Ising model on the bcc lattice, with J₁, J₂, J₃, J₄ and h

The infinite bcc lattice consists of the integer points (x, y, z) with all three coordinates even or all odd, with metric R² = x² + y² + z². Each site has a spin σ = ±1, and H = Σ J σᵢσⱼ − Σ h σᵢ, counting each pair once, with couplings labelled by symmetry class.

class | R² | example | pairs per site
1 | 3 | (0,0,0) to (1,1,1) | 4
2 | 4 | (0,0,0) to (2,0,0) | 3
3 | 8 | (0,0,0) to (2,2,0) | 6
4 | 11 | (0,0,0) to (3,1,1) | 12

Bound the ground-state energy per site, E₀, for (J₁, J₂, J₃, J₄, h) = (4, −1, 2, −1, 3), (12, −1, 4, 1, 96), (10, 3, 5, 1, 105) and (6, 1, 1, 1, 71).

With spatial averages M = ⟨σ⟩ and C = ⟨σᵢσⱼ⟩, the energy per site is E = 4J₁C₁ + 3J₂C₂ + 6J₃C₃ + 12J₄C₄ − hM. An inequality that holds in every state of a small cluster can be averaged over all the cluster's symmetry images. That makes it a linear constraint on these moments in any configuration, periodic or not. Below, a, b, c, … are the values on a cluster's sites, in order, and brackets give the classes of their pairs. Each step adds a constraint that the last optimum violates, and minimizes E again. The steps were picked from a wider search, with the final certificate known.

For (4, −1, 2, −1, 3), E = −3M + 16C₁ − 3C₂ + 12C₃ − 12C₄. Term by term, E ≥ −46 at the moments (M, C₁, C₂, C₃, C₄) = (1, −1, 1, −1, 1).
On the pair a (0,0,0), b (1,1,1) [in class 1], L₁ = ⟨(1−a)(1−b)⟩ = 1 − 2M + C₁ ≥ 0. It was −2 at the last optimum; now linear programming gives E ≥ −43 at (0, −1, 1, −1, 1).
On the triangle a (0,0,0), b (2,2,0), c (1,1,1) [ac, bc in class 1; ab in 3], ⟨(a+b+c)²⟩ = 3 + 4C₁ + 2C₃ ≥ 1, as the sum is odd, so L₂ = 1 + 2C₁ + C₃ ≥ 0. It was −2; now E ≥ −57/2 at (1/2, 0, 1, −1, 1).
On (0,0,0), (3,1,1), (1,3,1) [bc in 3; ab, ac in 4], (b+c−a)² ≥ 1 gives L₃ = 1 + C₃ − 2C₄ ≥ 0. It was −2; now E ≥ −19 at (0, −1, 1, 1, 1).
On (−2,0,0), (0,0,0), (1,1,1) [bc in 1; ab in 2; ac in 4], (b+c−a)² ≥ 1 gives L₄ = 1 + C₁ − C₂ − C₄ ≥ 0. It was −2; now E ≥ −33/2 at (1/2, 0, 1, −1, 0).
On (0,0,0), (2,0,0), (0,2,0) [ab, ac in 2; bc in 3], (b+c−a)² ≥ 1 gives L₅ = 1 − 2C₂ + C₃ ≥ 0. It was −2; now E ≥ −46/3 at (1/3, −1/3, 1/3, −1/3, 1/3).
On the centred tetrahedron a (0,0,0), b (2,2,0), c (1,1,1), d (2,0,2), e (0,2,2) [ac, bc, cd, ce in 1; ab, ad, ae, bd, be, de in 3], ⟨(a+b+2c+d+e−1)²⟩ = 9 − 12M + 16C₁ + 12C₃ ≥ 1, so L₆ = 2 − 3M + 4C₁ + 3C₃ ≥ 0. It was −4/3; now E ≥ −14 at (1/7, −5/7, −3/7, 3/7, 5/7).
On a (0,0,0), b (1,1,1), c (3,1,1), d (1,3,1), e (0,0,2) [ab, be in 1; ae, bc, bd in 2; cd in 3; ac, ad, ce, de in 4], ⟨(a+b−c−d+e)²⟩ = 5 + 4C₁ − 2C₂ + 2C₃ − 8C₄ ≥ 1, so L₇ = 2 + 2C₁ − C₂ + C₃ − 4C₄ ≥ 0. It was −10/7; now E ≥ −64/5 at (−1/5, −1/5, 1/5, −3/5, 1/5).
On the sites of L₆, ⟨(a+b+c+d+e)²⟩ = 5 + 8C₁ + 12C₃ ≥ 1, so L₈ = 1 + 2C₁ + 3C₃ ≥ 0. It was −6/5; now E ≥ −11 at (0, −1/2, 1/3, 0, 1/6).
The certificate is E + 11 = (3/2)L₂ + L₆ + 3L₇ + (3/2)L₈, in which no term is negative. From above, a search of periodic cells suggests σ = −1 only where 3x − z ≡ 0, 2 mod 8 (4-site cell). Per cell 12 of 16, 4 of 12, 12 of 24 and 20 of 48 pairs are antiparallel, which matches the optimum, so E₀ = −11.
Relative to the ordering energy (a uniformly random configuration’s energy minus this one’s), 11, the gap went 318%, 291%, 159%, 73%, 50%, 39%, 27%, 16%, 0, and dropping one constraint reopens it to 9.1% (L₂), 6.8% (L₆), 27% (L₇) or 16% (L₈). The simpler choice of σ = −1 only where z ≡ 0 mod 3 (3-site cell, C11b order) has moments (1/3, −1/3, 5/9, 1/9, 1/9), so the certificate's nonzero terms are L₂ = 4/9, L₇ = 4/9 and L₈ = 2/3, and it lies (3/2)·(4/9) + 3·(4/9) + (3/2)·(2/3) = 3 above the lower bound.

For (12, −1, 4, 1, 96), E = −96M + 48C₁ − 3C₂ + 24C₃ + 12C₄. With L₁ to L₈, E ≥ −84 at (1, 1, 0, −1, −1).
On (0,0,0), (2,2,0) [in class 3], L₉ = ⟨(1−a)(1−b)⟩ = 1 − 2M + C₃ ≥ 0. It was −2; now E ≥ −699/11 at (5/11, −1/11, 5/11, −1/11, −1).
On the sites of L₃, (a+b+c)² ≥ 1 gives L₁₀ = 1 + C₃ + 2C₄ ≥ 0. It was −12/11; now E ≥ −57 at (5/11, −1/11, 5/11, −1/11, −5/11).
On the tetrahedron a (−1,1,−1), b (0,0,0), c (2,2,0), d (1,1,1) [ab, bd, cd in 1; ad, bc in 3; ac in 4], ⟨(a+b+c+d−1)²⟩ = 5 − 8M + 6C₁ + 4C₃ + 2C₄ ≥ 1, so L₁₁ = 2 − 4M + 3C₁ + 2C₃ + C₄ ≥ 0. It was −8/11; now E ≥ −261/5 at (3/5, 1/5, 3/5, 1/5, −3/5).
On a (2,0,0), b (0,2,0), c (−1,−1,1), d (1,1,1), e (0,0,2) [ad, bd, ce, de in 1; ab, ae, be, cd in 3; ac, bc in 4], ⟨(a+b+c+d+e−2)²⟩ = 9 − 20M + 8C₁ + 8C₃ + 4C₄ ≥ 1, so L₁₂ = 2 − 5M + 2C₁ + 2C₃ + C₄ ≥ 0. It was −4/5; now E ≥ −139/3 at (1/3, −1/3, 7/9, 5/9, −7/9).
On a (0,0,0), b (2,0,0), c (0,2,0), d (−1,−1,1), e (1,1,1), f (0,0,2) [ad, ae, be, ce, df, ef in 1; ab, ac, af in 2; bc, bf, cf, de in 3; bd, cd in 4], ⟨(b+c+d+e+f−a−1)²⟩ = 7 − 8M + 4C₁ − 6C₂ + 8C₃ + 4C₄ ≥ 1, so L₁₃ = 3 − 4M + 2C₁ − 3C₂ + 4C₃ + 2C₄ ≥ 0. It was −2/3; now E ≥ −137/3 at (1/3, −1/3, 5/9, 1/9, 1/9).
The certificate is E + 137/3 = (68/3)L₁ + (10/3)L₁₁ + (20/3)L₁₂ + L₁₃. Take σ = −1 only where z ≡ 0 mod 3 (3-site cell, C11b order). Per cell 8 of 12, 2 of 9, 8 of 18 and 16 of 36 pairs are antiparallel, which matches the optimum, so E₀ = −137/3.
Relative to the ordering energy, 137/3, the gap went 84%, 39%, 25%, 14%, 1.5%, 0, and dropping one constraint reopens it to 36% (L₁), 4.2% (L₁₁), 12% (L₁₂) or 1.5% (L₁₃). For general couplings the multipliers are (4J₁ − 8J₂ − 32J₃ + 44J₄ + h)/3 on L₁, 6J₃ − 24J₄ on L₅, (8J₁ + 2J₂ + 8J₃ − 20J₄ − h)/3 on L₁₁, (4J₂ + 16J₃ + h − 8J₁ − 40J₄)/3 on L₁₂ and 16J₄ − J₂ − 4J₃ on L₁₃. Varying h alone, the proof holds for 76 ≤ h ≤ 106. Below 76 the structure is beaten by σ = −1 only where x ≡ 0 mod 2 (2-site cell, B2 order), with moments (0, −1, 1, 1, −1).

For (10, 3, 5, 1, 105), E = −105M + 40C₁ + 9C₂ + 30C₃ + 12C₄. With L₁ to L₁₃, E ≥ −56 at (1, 1, −1, 1, −1).
On a (0,0,0), b (2,2,0), c (−1,1,1), d (1,1,1), e (2,0,2), f (0,2,2) [ac, ad, bd, cf, de, df in 1; cd in 2; ab, ae, af, be, bf, ef in 3; bc, ce in 4], ⟨(a+b+c+d+e+f−3)²⟩ = 15 − 36M + 12C₁ + 2C₂ + 12C₃ + 4C₄ ≥ 1, so L₁₄ = 7 − 18M + 6C₁ + C₂ + 6C₃ + 2C₄ ≥ 0. It was −2; now E ≥ −49 at (6/19, −7/19, −1, 11/19, −15/19).
On a (1,1,−1), b (0,0,0), c (2,0,0), d (0,2,0), e (−1,1,1), f (1,1,1) [ab, ac, ad, be, bf, cf, de, df in 1; af, bc, bd, ef in 2; ae, cd in 3; ce in 4], ⟨(a+b+c+d+e+f−3)²⟩ = 15 − 36M + 16C₁ + 8C₂ + 4C₃ + 2C₄ ≥ 1, so L₁₅ = 7 − 18M + 8C₁ + 4C₂ + 2C₃ + C₄ ≥ 0. It was −100/19; now E ≥ −3512/85 at (31/85, −23/85, 29/85, 1/17, 21/85).
On the octahedron a (1,1,−1), b (2,0,0), c (0,2,0), d (1,−1,1), e (−1,1,1), f (0,0,2) [ab, ac, bd, ce, df, ef in 1; ad, ae, bc, bf, cf, de in 3; af, be, cd in 4], ⟨(a+b+c+d+e+f−3)²⟩ = 15 − 36M + 12C₁ + 12C₃ + 6C₄ ≥ 1, so L₁₆ = 7 − 18M + 6C₁ + 6C₃ + 3C₄ ≥ 0. It was −8/85; now E ≥ −536/13 at (1/3, −3/13, 7/39, −1/39, 7/39).
On a (1,1,−1), b (0,0,0), c (2,0,0), d (0,2,0), e (1,−1,1), f (−1,1,1), g (1,1,1), k (0,0,2) [ab, ac, ad, be, bf, bg, ce, cg, df, dg, ek, fk, gk in 1; ag, bc, bd, bk, eg, fg in 2; ae, af, cd, ck, dk, ef in 3; ak, cf, de in 4], ⟨(a+b+c+d+e+f+g+k−3)²⟩ = 17 − 48M + 26C₁ + 12C₂ + 12C₃ + 6C₄ ≥ 1, so L₁₇ = 8 − 24M + 13C₁ + 6C₂ + 6C₃ + 3C₄ ≥ 0. It was −20/13; now E ≥ −81/2 at (1/2, 0, 1/3, 1/6, 1/3).
The certificate is E + 81/2 = (9/4)L₁ + 3L₁₄ + (9/16)L₁₅ + (19/16)L₁₆ + (5/8)L₁₇. Take σ = −1 only where 3x − z ≡ 0 mod 8 (4-site cell). Per cell 8 of 16, 4 of 12, 10 of 24 and 16 of 48 pairs are antiparallel, which matches the optimum, so E₀ = −81/2.
Relative to the ordering energy, 81/2, the gap went 38%, 21%, 2.0%, 1.8%, 0, and dropping one constraint reopens it to 0.26% (L₁), 1.6% (L₁₄), 3.7% (L₁₅), 1.8% (L₁₆) or 1.8% (L₁₇). As M = 1/2 + (1/4)L₁ − (3/16)L₁₅ − (1/16)L₁₆ + (1/8)L₁₇, any configuration within ε of E₀ has 1/2 − (1/3)ε ≤ M ≤ 1/2 + (1/5)ε.

For (6, 1, 1, 1, 71), E = −71M + 24C₁ + 3C₂ + 6C₃ + 12C₄. With L₁ to L₁₇, E ≥ −406/9 at (8/9, 1, 0, 1, −1).
On (0,0,0), (3,1,1) [in class 4], L₁₈ = ⟨(1−a)(1−b)⟩ = 1 − 2M + C₄ ≥ 0. It was −16/9; now E ≥ −65/2 at (1/2, 0, 1/3, 1/3, 0).
The certificate is E + 65/2 = (55/4)L₁ + (9/16)L₁₅ + (11/16)L₁₆ + (1/8)L₁₇ + 9L₁₈. Take σ = −1 only at (0,0,0), with periods (0,2,0), (2,0,2), (2,0,−2) (4-site cell). Per cell 8 of 16, 4 of 12, 8 of 24 and 24 of 48 pairs are antiparallel, which matches the optimum, so E₀ = −65/2.
Relative to the ordering energy, 65/2, the gap went 39%, 0, and dropping one constraint reopens it to 11% (L₁), 1.2% (L₁₅), 0.68% (L₁₆), 0.51% (L₁₇) or 39% (L₁₈). As C₂ = 1/3 − (3/2)L₁ + (1/4)L₁₅ − (1/12)L₁₆, any configuration within ε of E₀ has 1/3 − (4/33)ε ≤ C₂ ≤ 1/3 + (4/9)ε.

The searches whose results were kept took 1 s.